Bosons with density-assisted hopping on the kagome lattice at filling 1

Each site of the infinite kagome lattice (corner-sharing triangles) holds any number of bosons, n = b†b. A site has 4 neighbours.
H = −Σ_⟨ij⟩ K_ij + Σ u_i, with K_ij = b_i†b_j + 0.1b_i†(n_i + n_j)b_j + h.c. and u = (5/2)n(n − 1).
Bound e, the lowest energy per site at mean density ⟨n⟩ = 1.

Bounds and percentage ranges are rounded outwards (lower ends down, upper ends up). Gaps and other percentages come from the printed numbers.

Anderson's bound writes H as a sum of overlapping cluster Hamiltonians h, each at least its lowest level. A chemical potential handles the density: replacing u by v = u + n shifts e by 1. Each h conserves N = Σ n, so small N can be diagonalized (levels at or near the minimum are rounded down, to certified floors). For the tail of large N, h is bounded by a sum of one-site floors, since K_ij ≤ κ_i + κ_j with κ = 0.9n + 0.2n².
A bond has h = −K₁₂ + ¼(v₁ + v₂). On |1, 1⟩, |2, 0⟩ (symmetrized) it is [1/2, −2.2; −2.2, 7/4]. For N = 0…4 the lowest levels are 0, −0.75, −1.1621, −1.1629, −0.751. For whole n the floor is 0.425n² − 1.275n ≥ 0.7n − 2.25 on each end, so h ≥ 0.7N − 4.5, which is at least −1 from N = 5 on. So e ≥ −1 + 2 × (−1.1629) ≥ −3.326.

For the star of bonds around a site, let h be 0.56u + 0.68n at the centre, plus the mean of 0.44u + 1.14n − 2K over its 4 neighbours. For N = 0…8 the lowest levels are 0, −0.537, −0.866, −1.071, −1.1707, −1.1708, −1.071, −0.87, −0.569, and none is below −0.168 from there to N = 11. For whole n the floor is n² − 2.52n ≥ 0.44n − 1.96 on the centre and 0.175n² − 0.44n ≥ 0.44n − 1.065 on each of 4 tips, so h ≥ 0.44N − 6.22, which is at least −0.94 from N = 12 on. The stars add up to H with u replaced by u + 1.82n, so e ≥ −1.82 − 1.1708 ≥ −2.991.

Trial states bound e from above. The best Gutzwiller product of one-site states that was found has probabilities P(0), P(1), … ≈ 0.267, 0.501, 0.200, 0.030, 0.002, <0.001, … with |⟨b⟩| = 0.97. From its unrounded amplitudes, on-site energy 1.5253 and hopping −4.3199 give e ≤ −2.794. Products of clusters of 2 sites, holding 1/4 of the bonds, give −2.802. Those of 3 sites, holding 1/2 of the bonds, give −2.816.

In the table, a cluster's bonds first have equal weights within a class, each with its share of its ends. Then each u, n and bond gets its own weight. The chemical potential is optimized for every entry. Sectors up to the listed N are certified one by one, on symmetric states, which hold the lowest level by Perron–Frobenius. A double star is a bond and every bond that touches it. A star's rim is the bonds among its tips. 'With all neighbours' adds every adjacent site, and all bonds among them. Gaps from the reweighted bounds to −2.816 are relative to T = 4.30, the size of the hopping energy in the cluster product.
clusters | sites | N ≤ | states in the largest sector | e ≥ (equal) | e ≥ (reweighted) | gap | seconds
bonds | 2 | 24 | 13 | −3.325 | −3.325 | 12% | 0.06
triangles | 3 | 8 | 10 | −3.133 | −3.133 | 7.4% | 0.03
stars | 5 | 13 | 194 | −2.995 | −2.991 | 4.1% | 0.2
stars with their rims | 5 | 13 | 386 | −3.007 | −2.991 | 4.1% | 0.3
double stars | 7 | 17 | 16597 | −2.951 | −2.943 | 3.0% | 3
bonds with all neighbours | 7 | 17 | 16597 | −2.966 | −2.943 | 3.0% | 5

Once averaged over the lattice's symmetries, a state has the same ⟨n⟩, ⟨u⟩ and ⟨K⟩ throughout each class, and reweighting exploits that. The optimum of the equally weighted double stars has these uncertified averages:
part | averages | its best share of the class's u or K
α: 2 sites of degree 4 | ⟨n⟩ = 1.00, ⟨u⟩ = 1.38 | 0.67
β: 1 site of degree 2 | ⟨n⟩ = 1.00, ⟨u⟩ = 1.34 | 0.12
γ: 4 sites of degree 1 | ⟨n⟩ = 1.00, ⟨u⟩ = 1.27 | 0.21
1 bond α–α | ⟨K⟩ = 2.13 | 0.27
2 bonds α–β | ⟨K⟩ = 2.15 | 0.24
4 bonds α–γ | ⟨K⟩ = 2.15 | 0.49
After reweighting, ⟨u⟩ = 1.35 on sites and ⟨K⟩ = 2.15 on bonds. Leaving the weights of n, of u or of the bonds unoptimized gives −2.944, −2.950 or −2.948. With all weights free, also making equivalent sites agree on every P(n) up to n = 4 adds nothing visible. At the reweighted optimum (−2.943) the 7-site cluster has N = 7, and P(n) ≈ 0.246, 0.532, 0.199, 0.022, 0.001, <0.001, … on a site of degree 4, against 0.262, 0.508, 0.200, 0.028, 0.002, <0.001, … in the cluster product. Thus −2.943 ≤ e ≤ −2.816, and the Gutzwiller bound is too high by 0.51% to 3.5% of T.

With the hopping scaled by s, using reweighted stars:
s | e ≥ | Gutzwiller e ≤ | its largest |⟨b⟩|
1/4 | −0.208 | −0.052 | 0.60
1/2 | −0.958 | −0.771 | 0.89
3/4 | −1.938 | −1.740 | 0.94
5/4 | −4.079 | −3.892 | 0.98
As e is concave in s, the true hopping energy at s = 1 is at least (−4.079 + 2.816)/0.25 = −5.052 and at most (−2.816 + 0.958)/0.5 = −3.716.